Spectral gap of a quantum graph with 13 vertices and 16 wires

The wires are AB, AC, AG, BH, BJ, CD, CK, DE, DG, DI, EF, EL, FI, FM, GH, HI of length 1. The Hamiltonian is −d²/dx², with ψ continuous and outgoing slopes that add up to zero at each vertex, so λ₁ = 0. Bound the gap λ₂. Then enclose the next levels.

Bounds are rounded outwards (lower ones down, upper ones up). Percentages and ratios come from the printed bounds.

Cutting BJ, CK, EL or FM disconnects the graph, so rearrangement compares it only with an interval of the same length 16 (Nicaise): λ₂ ≥ π²/256 ≥ 0.0385.

From above, take ψ linear on each wire, with A = −7, B = −8, C = −4, D = 1, E = 9, F = 10, G = −4, H = −4, I = 3, J = −10, K = −5, L = 11, M = 12.

wire | ℓ | ∫ψ′² | ∫ψ | ∫ψ²
AB | 1 | 1 | −15/2 | 169/3
AC | 1 | 9 | −11/2 | 31
AG | 1 | 9 | −11/2 | 31
BH | 1 | 16 | −6 | 112/3
BJ | 1 | 4 | −9 | 244/3
CD | 1 | 25 | −3/2 | 13/3
CK | 1 | 1 | −9/2 | 61/3
DE | 1 | 64 | 5 | 91/3
DG | 1 | 25 | −3/2 | 13/3
DI | 1 | 4 | 2 | 13/3
EF | 1 | 1 | 19/2 | 271/3
EL | 1 | 4 | 10 | 301/3
FI | 1 | 49 | 13/2 | 139/3
FM | 1 | 4 | 11 | 364/3
GH | 1 | 0 | −4 | 16
HI | 1 | 49 | −1/2 | 13/3
all | 16 | 265 | −3/2 | 2038/3

With its mean removed, λ₂ ≤ 265/(2038/3 − (−3/2)²/16) = 10176/26081 ≤ 0.3902.

On all such functions, ∫ψ′² − 0.36∫ψ² has the diagonal (2.64, 2.64, 2.64, 3.52, 2.64, 2.64, 2.64, 2.64, 2.64, 0.88, 0.88, 0.88, 0.88) and the off-diagonals −1.06 for ℓ = 1. Of its pivots 2.64, 2.21, 2.13, 2.99, 2.26, 2.14, 1.32, 0.695, −3.52, 0.886, 0.581, 0.328, 0.112, one is negative, so these functions' gap exceeds 0.36. The rest of a general ψ vanishes at the vertices, adds its energy without a cross term, and costs at least π². By Cauchy–Schwarz, 1/λ₂ ≤ 1/0.36 + 1/π², so λ₂ ≥ 0.3473. Dividing the wires into equal elements, the same two arguments give:

length | nodes | lower | upper | width/upper | time
1 | 13 | 0.372 | 0.388 | 4.1% | 2 ms
1/2 | 29 | 0.3749 | 0.3786 | 0.98% | 3 ms
1/4 | 61 | 0.37539 | 0.37630 | 0.24% | 4 ms
1/8 | 125 | 0.37551 | 0.37575 | 0.064% | 20 ms

On a wire of length ℓ, a solution of energy k² is fixed by its end values, which allows an exact count. The number of levels below k² is Σ⌊kℓ/π⌋ plus the number of negative Gaussian pivots of the vertex matrix with diagonal Σ cot kℓ and off-diagonals −1/sin kℓ.

Here every kℓ is below π, so only the pivots count.

k | pivots, A to M | count
0.61282 | 4.27, 3.56, 3.42, 4.80, 3.64, 3.44, 2.01, 0.822, −10.2, 1.28, 0.885, 0.470, 7.5×10⁻⁵ | 1
0.61283 | 4.27, 3.56, 3.42, 4.80, 3.64, 3.44, 2.01, 0.822, −10.2, 1.28, 0.885, 0.470, −2.4×10⁻⁵ | 2

The count alone gives 0.375548 ≤ λ₂ ≤ 0.375561, and its lower bound is 9.8 times the first one.

The same count encloses the next levels, here beside Friedlander's lower bound (nπ/32)² and the levels ((n − 1)π/16)² of an interval, which are no bound in general.

n | Friedlander | interval | lower | upper
3 | 0.0867 | 0.154 | 0.7216 | 0.7217
4 | 0.154 | 0.347 | 1.134 | 1.135
5 | 0.240 | 0.617 | 1.266 | 1.267
6 | 0.346 | 0.964 | 1.950 | 1.952
7 | 0.472 | 1.39 | 2.467 | 2.468
8 | 0.616 | 1.89 | 3.043 | 3.045
9 | 0.780 | 2.47 | 4.064 | 4.066
10 | 0.963 | 3.12 | 4.312 | 4.313
11 | 1.16 | 3.86 | 5.253 | 5.254
12 | 1.38 | 4.66 | 6.394 | 6.395